Casimir bounds for Cr₁₅ as a ring of 15

All 15 sites are Cr³⁺ (s = 3/2). H = Σ J Sᵢ·Sⱼ over 15 bonds (model values, cm⁻¹):
J = 6 on 1–2, 1–15, 2–3, 3–4, 4–5, 5–6, 6–7, 7–8, 8–9, 9–10, 10–11, 11–12, 12–13, 13–14, 14–15
Bound E₀, the lowest of its 1.1×10⁹ energies, by splitting H into solvable pieces.

Bounds are rounded outwards (lower ones down, upper ones up). Gaps, the slack and its shares come from the printed numbers.

If H is a sum of pieces, E₀ is at least the sum of their lowest eigenvalues. S(A) sums the spins on the sites A, so S(A)² = Σ s(s+1) + 2Σ Sᵢ·Sⱼ. Two such spins of sizes a and b, coupled to c (written a ⊗ b → c), have S(A)·S(B) = [c(c+1) − a(a+1) − b(b+1)]/2. Images are under the 30 symmetries generated by (2 15)(3 14)(4 13)(5 12)(6 11)(7 10)(8 9) and (1 2 3 4 5 6 7 8 9 10 11 12 13 14 15).

Minimizing each bond, E₀ ≥ −15×6×(3/2)×(3/2 + 1) = −337.5. That would need S₁·S(2,15) = −2×3.75 = −7.5, below its minimum −6.

A star is a site with some of its neighbours. A linear program shares the couplings among stars:
  3 S₁·S(2,15) ≥ −3×(3/2)×(3 + 1) = −18 [15 images]
Pairs in several pieces get their full J: 2×3 = 6 on 1–2 (and pairs equivalent by symmetry). So E₀ ≥ −15×18 = −270.

Any state's mean energy bounds E₀ from above. A collinear state with 2, 4, 6, 8, 10, 12, 14 down frustrates 1–15 and gives −14×13.5 + 13.5 = −175.5. In a coupled state Sᵢ acts as gᵢS(A) (projection theorem), with g = 1 at first. Joining A to B adds the energy K times the product S(A)·S(B), where K = Σ J gᵢgⱼ over the bonds between them:
  Align S(2,15) to 3: g = 1/2.
  Align S(5,7) to 3: g = 1/2.
  Align S(8,10) to 3: g = 1/2.
  Align S(12,14) to 3: g = 1/2.
  S(8,10) with S₉, 3 ⊗ 3/2 → 3/2: product (3.75 − 12 − 3.75)/2 = −6, K = 2×6×(1/2) = 6, energy −36; g scales by (12 − 6)/3.75 = 8/5 and −3/5.
  S₁ with S(2,15), 3/2 ⊗ 3 → 3/2: product (3.75 − 3.75 − 12)/2 = −6, K = 2×6×(1/2) = 6, energy −36; g scales by (3.75 − 6)/3.75 = −3/5 and 8/5.
  S(12,14) with S₁₃, 3 ⊗ 3/2 → 3/2: product (3.75 − 12 − 3.75)/2 = −6, K = 2×6×(1/2) = 6, energy −36; g scales by (12 − 6)/3.75 = 8/5 and −3/5.
  S(8,9,10) with S(12,13,14), 3/2 ⊗ 3/2 → 3: product (12 − 3.75 − 3.75)/2 = 2.25, K = 0, energy 0; g scales by 1/2 and 1/2.
  S(1,2,15) with S₄, 3/2 ⊗ 3/2 → 3: product (12 − 3.75 − 3.75)/2 = 2.25, K = 0, energy 0; g scales by 1/2 and 1/2.
  S(5,7) with S₆, 3 ⊗ 3/2 → 3/2: product (3.75 − 12 − 3.75)/2 = −6, K = 2×6×(1/2) = 6, energy −36; g scales by (12 − 6)/3.75 = 8/5 and −3/5.
  S(1,2,4,15) with S₃, 3 ⊗ 3/2 → 3/2: product (3.75 − 12 − 3.75)/2 = −6, K = 6×(2/5) + 6×(1/2) = 5.4, energy −32.4; g scales by (12 − 6)/3.75 = 8/5 and −3/5.
  S(8,9,10,12,13,14) with S₁₁, 3 ⊗ 3/2 → 3/2: product (3.75 − 12 − 3.75)/2 = −6, K = 2×6×(2/5) = 4.8, energy −28.8; g scales by (12 − 6)/3.75 = 8/5 and −3/5.
  S(1,2,3,4,15) with S(5,6,7), 3/2 ⊗ 3/2 → 1: product (2 − 3.75 − 3.75)/2 = −2.75, K = 6×(4/5)×(4/5) = 3.84, energy −10.56; g scales by 1/2 and 1/2.
  S(1…7,15) with S(8…14), 1 ⊗ 3/2 → 1/2: product (0.75 − 2 − 3.75)/2 = −2.5, K = 6×(2/5)×(16/25) + 6×(8/25)×(16/25) = 2.7648, energy −6.912.
So E₀ ≤ −4×36 − 32.4 − 28.8 − 10.56 − 6.912 = −222.672, with S = 1/2.

method | certified E₀ | relative gap to −252.03
15 bonds | ≥ −337.50 | 34%
+ 15 stars | ≥ −270.00 | 7.1%
+ mixtures of S(A)², S(B)², S(A)·S(B) on pairs, ≤ 6 connected sites, stars or bicliques (<0.1 s) | ≥ −270.00 | 7.1%
SDP, ⟨O†O⟩ ≥ 0 for O linear in the spins (7 moments, <0.1 s) | ≥ −330.13 | 31%
SDP, O quadratic (231 moments, 0.3 s) | ≥ −255.86 | 1.5%
collinear | ≤ −175.50 | 30%
coupled | ≤ −222.67 | 12%
matrix-product state (80 multiplets kept, S = 1/2, 3 s) | ≤ −252.03 | 0

Uncertified ⟨Sᵢ·Sⱼ⟩, averaged over images, in the matrix-product state (coupled state in brackets): −2.80 (−2.47) on 1–2. The last split's slack, −252.03 + 270 = 17.97, divides among its pieces by how far their means in that state (from unrounded correlations) exceed their minima:
piece | mean | minimum | share with images
3 S₁·S(2,15) | −16.8 | −18 | 100%